Building the Kantorovich potential of three electrons on 6 sites of a simple cubic lattice

A finite lattice model has three electrons, at most one per site. The sites are A (1,0,0), B (1,1,0), C (2,1,0), D (1,0,1), E (0,1,1), F (1,1,1). The softened Coulomb pair energy 240/(r + 1) is rounded to w = 120, 99, 88, 74 at squared distances r² = 1, 2, 3, 5. The mean occupations are ρ = A 0.3, B 0.7, C 0.3, D 0.8, E 0.3, F 0.6. A plan is a mixture of configurations (lists of occupied sites) with these means, and V is the least mean repulsion of any plan. No quantum state with these occupations has less.

The pair energies are
    B   C   D  E   F
A 120  99 120 88  99
B     120  99 99 120
C          88 74  99
D             99 120
E                120

Given any potential u on the sites, call a configuration's repulsion minus its sum of u its net energy. If c is the lowest of the 20 net energies, averaging gives V ≥ c + Σ u_i ρ_i. Start from the Hartree potential Σ_{j≠i} w_ij ρ_j, rounded: u = A 296, B 253, C 266, D 233, E 269, F 275. The lowest is ACE, with c = 261 − 296 − 266 − 269 = −570, so V ≥ −570 + 777.8 = 207.8.

If every lowest configuration has at most k electrons in a set S, but ρ(S) > k, raising u on S by δ gains δ(ρ(S) − k), until a fuller configuration ties. Each step scans many sets for an S with a large gain. It lists the configurations that are lowest, then one that ties with them soonest and its present net energy.
1. S = BD has ρ = 1.5 but gets none from ACE. BDE has 2 there, at 297 − 253 − 233 − 269 = −458, so δ = 112/2 = 56. Now u = (296, 309, 266, 289, 269, 275), c = −570, V ≥ 291.8.
2. S = F has ρ = 0.6 but gets none from ACE, BDE. ABF has 1 there, at 339 − 296 − 309 − 275 = −541, so δ = 29. Now u = (296, 309, 266, 289, 269, 304), c = −570, V ≥ 309.2.
3. S = DF has ρ = 1.4 but gets at most 1 from ABF, ACE, BDE. BDF has 2 there, at 339 − 309 − 289 − 304 = −563, so δ = 7. Now u = (296, 309, 266, 296, 269, 311), c = −577, V ≥ 312.
4. S = AD has ρ = 1.1 but gets 1 from ABF, BDE, BDF. ADF has 2 there, at 339 − 296 − 296 − 311 = −564, so δ = 13. Now u = (309, 309, 266, 309, 269, 311), c = −590, V ≥ 313.3.
5. S = CD has ρ = 1.1 but gets at most 1 from ABF, ADF, BDE, BDF. CDE has 2 there, at 261 − 266 − 309 − 269 = −583, so δ = 7. Now u = (309, 309, 273, 316, 269, 311), c = −597, V ≥ 314.
6. S = ABC has ρ = 1.3 but gets 1 from ADF, BDE, BDF, CDE. ACF has 2 there, at 297 − 309 − 273 − 311 = −596, so δ = 1. Now u = (310, 310, 274, 316, 269, 311), c = −598, V ≥ 314.3.
7. S = ABCD has ρ = 2.1 but gets 2 from ACF, ADF, BDE, BDF, CDE. ABD has 3 there, at 339 − 310 − 310 − 316 = −597, so δ = 1. Now u = (311, 311, 275, 317, 269, 311), c = −600, V ≥ 314.4.

The lowest configurations can now be mixed into ρ, and such a plan attains the bound:
probability | configuration | repulsion | sum of u
0.4 | BDF | 99 + 120 + 120 = 339 | 939
0.2 | ACF | 99 + 99 + 99 = 297 | 897
0.2 | BDE | 99 + 99 + 99 = 297 | 897
0.1 | ABD | 120 + 120 + 99 = 339 | 939
0.1 | CDE | 88 + 74 + 99 = 261 | 861
Hence V = 0.4·339 + 0.2·297 + 0.2·297 + 0.1·339 + 0.1·261 = 314.4, which is 74.64 below the mean field, Σ_{i<j} w_ij ρ_i ρ_j = 389.04. Relative to that 74.64, the gap was 143% initially, 7.0% after step 2, 1.5% after step 4 and 0.13% after step 6.